OHe⁹⁺ at a bond length of 0.8: a moment bootstrap for the energy, and which identities to add

An electron moves around two fixed nuclei on the z axis: A, of charge 8, at z = −0.4, and B, of charge 2, at z = 0.4. Its distances are a from A and b from B. E is the ground-state energy. In atomic units, without the constant Coulomb energy between A and B,
  H = −∇²/2 + V, with V = −8/a − 2/b.
A large variational calculation gives E ≈ −34.5061 (computed), and the continuum starts at 0. The task is to prove a lower bound without a basis set.

Use the prolate spheroidal coordinates λ = 5(a + b)/4 and μ = 5(a − b)/4, and let p = λ² − μ², so that λ ≥ 1, −1 ≤ μ ≤ 1 and V = 15μ/p − 25λ/p. The lowest state is unique and has no nodes, so it is a function of λ and μ. With Δ = ∇²,
  |∇λ|² = 25(λ² − 1)/(4p), |∇μ|² = 25(1 − μ²)/(4p), ∇λ·∇μ = 0, Δλ = 25λ/(2p), Δμ = −25μ/(2p).

Let ψ be the lowest state, ⟨X⟩ the mean of X with weight |ψ|², and g = ∇ ln ψ. For any function f, ⟨f(H − E)⟩ = 0, which after integrating by parts reads
  ⟨f|g|²/2 + f(V − E) − Δf/4⟩ = 0.
For any vector field Y, integrating by parts gives
  ⟨Y·g + div Y/2⟩ = 0,
where div(h∇v) = ∇h·∇v + hΔv. Here Y and ∇f must stay bounded near the charges, have no jumps, and grow at most like a power, so that no boundary term is left. The bootstrap keeps a few of these identities, forgets that they come from a wave function, and allows any probability distribution of the configuration and of g that satisfies them. The bound is the lowest energy of any allowed distribution. An identity that this distribution already satisfies can't improve it alone. One that it violates may not either, if other distributions tie with it. To prove a bound, add the identities with multipliers, so that f and Y become sums. Completing the square in g gives
  ⟨f(V − E) − Δf/4 + div Y/2 − |Y|²/(2f)⟩ ≤ 0, provided that f ≥ 0.
So if the function in these brackets is nowhere negative with E₀ in place of E, then (E − E₀)⟨f⟩ ≥ 0, and E ≥ E₀. “Proved” means that this was verified rigorously for all configurations by Bernstein subdivision. Proved bounds are rounded down, and the gaps and their percentages come from the bounds and E as printed. Limits are for ε → 0⁺, and a vanishing probability can still add to a mean that is large there. The distributions are rounded, so they meet even the kept identities only to within about 3% of their terms.

Each round scans a list of 28 simple identities for single additions, taking each f with its matching Y. It also looks for groups, by adding all the identities up to some degree and, if they gain, dropping the least useful in turn. It sets aside additions that gain too little, are numerically doubtful, or would bring more than 6 new identities or 17 in all. Of the rest it keeps the one with the largest estimate of ln(old gap/new gap)/(n + 1), even if another has a better bound. Here n is the number of identities added, and the gap is to the computed E. Any other additions shown are picked afterwards, and only if their bounds are worse and don't nearly tie. The tests on the distributions also come afterwards, and play no part in the choice.

Start with (1) and (2):
  (1) f = 1: ⟨|g|²⟩/2 + 15⟨μ/p⟩ − 25⟨λ/p⟩ − E = 0.
  (2) Y = ∇λ: ⟨∇λ·g⟩ + 25⟨λ/p⟩/4 = 0.
With f = 1 and Y = 6.4∇λ, E ≥ −128 is proved, which leaves a gap of 93 to the computed E.
The allowed distribution with the lowest energy is about this one (computed), which no wave function has:
  probability 1 at λ = 1/ε + 1, μ = 0 (far away, in the midplane), with g = −6.4∇λ
  probability 13ε at λ = 1, μ = ε − 1 (at A), with g = −6.4∇λ

Round 1. Some of the candidate identities, tested on this distribution with E = −128:
  (3) Y = μ∇μ: ⟨μ∇μ·g⟩ + 25⟨1/p⟩/8 − 75⟨μ²/p⟩/8 = 0.
    Here the left side is 0 + 20.3 − 60.9 ≈ −40.6.
  (4) Y = ∇μ: ⟨∇μ·g⟩ − 25⟨μ/p⟩/4 = 0.
    Here the left side is 0 + 40.6 ≈ 40.6.
  (5) f = μ: ⟨μ|g|²⟩/2 + 25⟨μ/p⟩/8 − 25⟨λμ/p⟩ + 15⟨μ²/p⟩ − E⟨μ⟩ = 0.
    Here the left side is 0 − 20 + 163 + 98 + 0 ≈ 241.
  (6) Y = μ∇λ: ⟨μ∇λ·g⟩ + 25⟨λμ/p⟩/4 = 0.
    Here the left side is 0 − 40.6 ≈ −40.6.
Adding identities to those kept so far would give (computed):
  (3): E ≥ −39
  (4): E ≥ −50
  (5) and (6): E ≥ −119
  (3) and (4): E ≥ −36
Keep (3) and (4). With f = 1 and Y = 3.28∇λ + (2.45 − 0.78μ)∇μ, E ≥ −35.53 is proved, which leaves a gap of 1.0.
The allowed distribution with the lowest energy is about this one (computed), which no wave function has:
  probability 0.962 at λ = 1.164, μ = −0.86 (0.12 from A), with g = −3.28∇λ − 3.12∇μ
  probability 0.038 at λ = 1.16, μ = 1 (on the axis, 0.064 from B), with g = −3.28∇λ − 1.67∇μ

Round 2. Some of the candidate identities, tested on this distribution with E = −35.53:
  (7) f = λμ: ⟨λμ|g|²⟩/2 + 15⟨λμ²/p⟩ − 25⟨λ²μ/p⟩ − E⟨λμ⟩ = 0.
    Here the left side is −29.6 + 22.1 + 41.8 − 32.6 ≈ 1.7.
  (8) Y = λμ∇λ: ⟨λμ∇λ·g⟩ + 75⟨λ²μ/p⟩/8 − 25⟨μ/p⟩/8 = 0.
    Here the left side is 10.5 − 15.7 + 3.9 ≈ −1.3.
  (9) Y = μ²∇μ: ⟨μ²∇μ·g⟩ + 25⟨μ/p⟩/4 − 25⟨μ³/p⟩/2 = 0.
    Here the left side is −5.9 − 7.7 + 11.1 ≈ −2.5.
  (10) Y = λ∇μ: ⟨λ∇μ·g⟩ − 25⟨λμ/p⟩/4 = 0.
    Here the left side is −9.24 + 8.98 ≈ −0.26.
Adding identities to those kept so far would give (computed):
  (7) and (8): no gain (meaning under about 1% of what is left to gain)
  (9): E ≥ −34.71
  (10): no gain
Keep (9). With f = 1 and Y = 3.23∇λ + (2.767 − 0.78μ − 0.37μ²)∇μ, E ≥ −34.72 is proved, which leaves a gap of 0.21.
The allowed distribution with the lowest energy is about this one (computed), which no wave function has:
  probability 0.754 at λ = 1.168, μ = −0.73 (0.18 from A), with g = −3.23∇λ − 3.14∇μ
  probability 0.24 at λ = 1.165, μ = −1 (on the axis, 0.066 from A), with g = −3.23∇λ − 3.18∇μ
  probability 0.006 at λ = 1.16, μ = 1 (on the axis, 0.064 from B), with g = −3.23∇λ − 1.62∇μ

Round 3. Some of the candidate identities, tested on this distribution with E = −34.72:
  (6) as above.
    Here the left side is 9.59 − 9.60 ≈ −0.01.
  (11) f = λ: ⟨λ|g|²⟩/2 − 25⟨λ/p⟩/8 − 25⟨λ²/p⟩ + 15⟨λμ/p⟩ − E⟨λ⟩ = 0.
    Here the left side is 37.2 − 5.8 − 54.3 − 23.0 + 40.5 ≈ −5.4.
  (12) Y = λ∇λ: ⟨λ∇λ·g⟩ + 75⟨λ²/p⟩/8 − 25⟨1/p⟩/8 = 0.
    Here the left side is −13.6 + 20.4 − 5.0 ≈ 1.8.
  (5) as above.
    Here the left side is −25.0 − 4.1 + 38.4 + 17.6 − 27.2 ≈ −0.3.
  (13) Y = μ³∇μ: ⟨μ³∇μ·g⟩ + 75⟨μ²/p⟩/8 − 125⟨μ⁴/p⟩/8 = 0.
    Here the left side is 3.2 + 11.0 − 14.8 ≈ −0.6.
Adding identities to those kept so far would give (computed):
  (6): no gain
  (11) and (12): no gain
  (5) and (6): E ≥ −34.667
  (13): E ≥ −34.604
Keep (13). With f = 1 and Y = 3.227∇λ + (2.941 − 0.584μ − 0.54μ² − 0.2μ³)∇μ, E ≥ −34.607 is proved, which leaves a gap of 0.10.
The allowed distribution with the lowest energy is about this one (computed), which no wave function has:
  probability 0.64 at λ = 1.167, μ = −0.92 (0.099 from A), with g = −3.23∇λ − 3.18∇μ
  probability 0.36 at λ = 1.167, μ = −0.55 (0.25 from A), with g = −3.23∇λ − 3.13∇μ

Round 4. Some of the candidate identities, tested on this distribution with E = −34.607:
  (5) as above.
    Here the left side is −25.2 − 4.2 + 38.8 + 17.3 − 27.2 ≈ −0.5.
  (6) as above.
    Here the left side is 9.71 − 9.69 ≈ 0.02.
  (12) as above.
    Here the left side is −13.5 + 20.2 − 4.9 ≈ 1.8.
  (14) f = μ²: ⟨μ²|g|²⟩/2 − 25⟨1/p⟩/8 + 75⟨μ²/p⟩/8 − 25⟨λμ²/p⟩ + 15⟨μ³/p⟩ − E⟨μ²⟩ = 0.
    Here the left side is 20.9 − 4.9 + 10.8 − 33.7 − 15.3 + 22.5 ≈ 0.3.
  (15) Y = μ²∇λ: ⟨μ²∇λ·g⟩ + 25⟨λμ²/p⟩/4 = 0.
    Here the left side is −8.43 + 8.41 ≈ −0.02.
  (16) f = λ²: ⟨λ²|g|²⟩/2 + 25⟨1/p⟩/8 − 75⟨λ²/p⟩/8 − 25⟨λ³/p⟩ + 15⟨λ²μ/p⟩ − E⟨λ²⟩ = 0.
    Here the left side is 43.5 + 4.9 − 20.2 − 62.8 − 27.2 + 47.1 ≈ −14.7.
  (11) as above.
    Here the left side is 37.3 − 5.8 − 53.8 − 23.3 + 40.4 ≈ −5.2.
  (17) Y = λ²∇λ: ⟨λ²∇λ·g⟩ + 25⟨λ³/p⟩/2 − 25⟨λ/p⟩/4 = 0.
    Here the left side is −15.7 + 31.4 − 11.5 ≈ 4.2.
Adding identities to those kept so far would give (computed):
  (5), (6), (12), (14), (15) and (16): E ≥ −34.514
  (11) and (12): no gain
  (16) and (17): no gain
  (5) and (6): no gain
Keep (5), (6), (12), (14), (15) and (16). Leaving one of them out would give, for example (computed):
  (5), (6), (12), (15) and (16) alone: E ≥ −34.526
  (5), (6), (12), (14) and (16) alone: E ≥ −34.526
With f = 1 − 0.3396μ + 0.006λ² − 0.2394μ² and Y = (3.16156 + 0.1λ − 1.1μ − 0.8μ²)∇λ + (2.85641 − 1.6472μ − 0.963μ² − 0.054μ³)∇μ, E ≥ −34.5146 is proved, which leaves a gap of 0.0085.
The allowed distribution with the lowest energy is about this one (computed), which no wave function has:
  probability 0.47 at λ = 1.122, μ = −0.92 (0.081 from A), with g = −3.23∇λ − 3.22∇μ
  probability 0.22 at λ = 1.036, μ = −0.55 (0.19 from A), with g = −3.24∇λ − 3.1∇μ
  probability 0.16 at λ = 1.552, μ = −0.94 (0.24 from A), with g = −3.25∇λ − 3.21∇μ
  probability 0.15 at λ = 1.646, μ = −0.54 (0.44 from A), with g = −3.26∇λ − 3.07∇μ

Round 5. Some of the candidate identities, tested on this distribution with E = −34.5146:
  (18) Y = μ³∇λ: ⟨μ³∇λ·g⟩ + 25⟨λμ³/p⟩/4 = 0.
    Here the left side is 7.54 − 7.48 ≈ 0.06.
  (10) as above.
    Here the left side is −9.72 + 9.67 ≈ −0.05.
  (19) f = μ³: ⟨μ³|g|²⟩/2 − 75⟨μ/p⟩/8 + 75⟨μ³/p⟩/4 − 25⟨λμ³/p⟩ + 15⟨μ⁴/p⟩ − E⟨μ³⟩ = 0.
    Here the left side is −18.2 + 12.5 − 19.3 + 29.9 + 13.9 − 19.3 ≈ −0.5.
  (11) as above.
    Here the left side is 40.2 − 5.7 − 54.0 − 23.2 + 43.2 ≈ 0.5.
Adding identities to those kept so far would give (computed):
  (10): E ≥ −34.5139
  (18) and (19): E ≥ −34.5127
  (11): E ≥ −34.5139
Keep (18) and (19). Leaving one of them out would give, for example (computed):
  (18) alone: no gain
  (19) alone: no gain
With f = 1 − 0.19496μ + 0.006λ² − 0.2704μ² − 0.108μ³ and Y = (3.16655 + 0.097λ − 0.63μ − 0.9μ² − 0.35μ³)∇λ + (2.9308 − 1.242μ − 1.274μ² − 0.422μ³)∇μ, E ≥ −34.513 is proved, which leaves a gap of 0.0069.
One more round was tried, but did not end in a better proved bound.

With 14 identities, the gap is 0.0074% of the first one, and 0.020% of the binding energy.